A renormalized lower bound for the spin-1 XXZ chain with single-ion anisotropy and off-diagonal exchange

Each site n ∈ ℤ has a spin Sₙ of length 1 (ħ = 1), and

H = Σₙ [SˣₙSˣₙ₊₁ + SʸₙSʸₙ₊₁ − 0.5 SᶻₙSᶻₙ₊₁ + (Sᶻₙ)² + 0.25 (SᶻₙSˣₙ₊₁ + SˣₙSᶻₙ₊₁)].

Bound the ground-state energy per site, e, by consistent marginals that a matrix-product tensor compresses.

Bounds are rounded outwards (lower ones down, upper ones up). Gaps come from the printed numbers.

Turning every second spin by π about y makes the summand −SˣₙSˣₙ₊₁ + SʸₙSʸₙ₊₁ + 0.5 SᶻₙSᶻₙ₊₁ + (Sᶻₙ)² − 0.25 (SᶻₙSˣₙ₊₁ + SˣₙSᶻₙ₊₁), and all below is in that frame. Take the matrix-product state with A(+) = [[−5, 4], [4, 1]], A(0) = [[12, −1], [−1, −6]] and A(−) = [[−7, −4], [−4, 2]]. On the entries 11, 12, 22 of a symmetric M, its transfer map M → ΣAMAᵀ is [[218, −8, 33], [−4, −58, 2], [33, 4, 41]], with leading eigenvalue 224.04. Contracting with the fixed point [[0.847, −0.011], [−0.011, 0.153]] (shown rounded) on both sides gives ⟨SˣₙSˣₙ₊₁⟩ = 0.8041, ⟨SʸₙSʸₙ₊₁⟩ = −0.2201, ⟨SᶻₙSᶻₙ₊₁⟩ = 0.0915, ⟨(Sᶻₙ)²⟩ = 0.3687, ⟨SᶻₙSˣₙ₊₁⟩ = 0.0770 and ⟨SˣₙSᶻₙ₊₁⟩ = 0.0770, so e ≤ −0.6482. Bond dimension χ = 48 gives e ≤ −0.6594. The best product state found has −0.5893, which puts the correlation energy at about 0.0701. Gaps to −0.6594, in brackets below, are fractions of that.

Minimizing the energy over density matrices of a window whose left and right marginals agree gives e ≥ −0.859 on 2 sites (285%), −0.747 on 3 (125%), −0.708 on 4 (69%) and −0.689 on 5 (42%), the last in 10 s.

Beyond four sites, keep only ω = (1⊗W⊗1)ρ(1⊗W⊗1)ᵀ, of side 9χ², where W sends the inner spins to the product of their matrices: ++ → [[41, −16], [−16, 17]], +0 → [[−64, −19], [47, −10]], +− → [[19, 28], [−32, −14]], 0+ → [[−64, 47], [−19, −10]], 00 → [[145, −6], [−6, 37]], 0− → [[−80, −50], [31, −8]], −+ → [[19, −32], [28, −14]], −0 → [[−80, 31], [−50, −8]], −− → [[65, 20], [20, 20]], and so on. If R and L multiply in one more spin's matrix on the right and on the left, the next length's ω′ ⪰ 0 has tr_right ω′ = (1⊗R)ω(1⊗R)ᵀ and tr_left ω′ = (L⊗1)ω(L⊗1)ᵀ. The true state meets all these conditions whatever the tensor, so each entry below is a lower bound on e. A column ends when it stalls, closes the gap or grows costly.

sites | side of ρ | the tensor above | a χ = 3 tensor with energy −0.6585
6 | 729 | −0.685 (37%), 0.5 s | −0.680 (29%), 3 s
8 | 6561 | −0.680 (29%), 0.6 s | −0.670 (15%), 4 s
12 | 3¹² | −0.678 (27%), 1 s | −0.6634 (5.7%), 8 s
16 | 3¹⁶ | −0.678 (27%), 2 s | −0.6617 (3.3%), 11 s
24 | 3²⁴ | −0.677 (25%), 2 s | −0.6610 (2.3%), 20 s

Compression leaves a gap of 0.0016 at best in this table, 19 times smaller than the 0.0296 of five full sites. A random χ = 2 tensor gives −0.691 (45%) on 12 sites. Altogether −0.6610 ≤ e ≤ −0.6594. The lower bound comes from the table's entry for 24 sites and χ = 3, and the upper from the state with χ = 48, by separate certificates that are not printed.

uncertified mean, in the turned frame | optimum on 24 sites, χ = 3 | a trial state of large χ
SˣₙSˣₙ₊₁ | 0.6545 | 0.6978
SʸₙSʸₙ₊₁ | −0.3646 | −0.3186
SᶻₙSᶻₙ₊₁ | 0.1017 | 0.1002
(Sᶻₙ)² | 0.3365 | 0.3388
SᶻₙSˣₙ₊₁ | 0.0584 | 0.0638
SˣₙSᶻₙ₊₁ | 0.0584 | 0.0638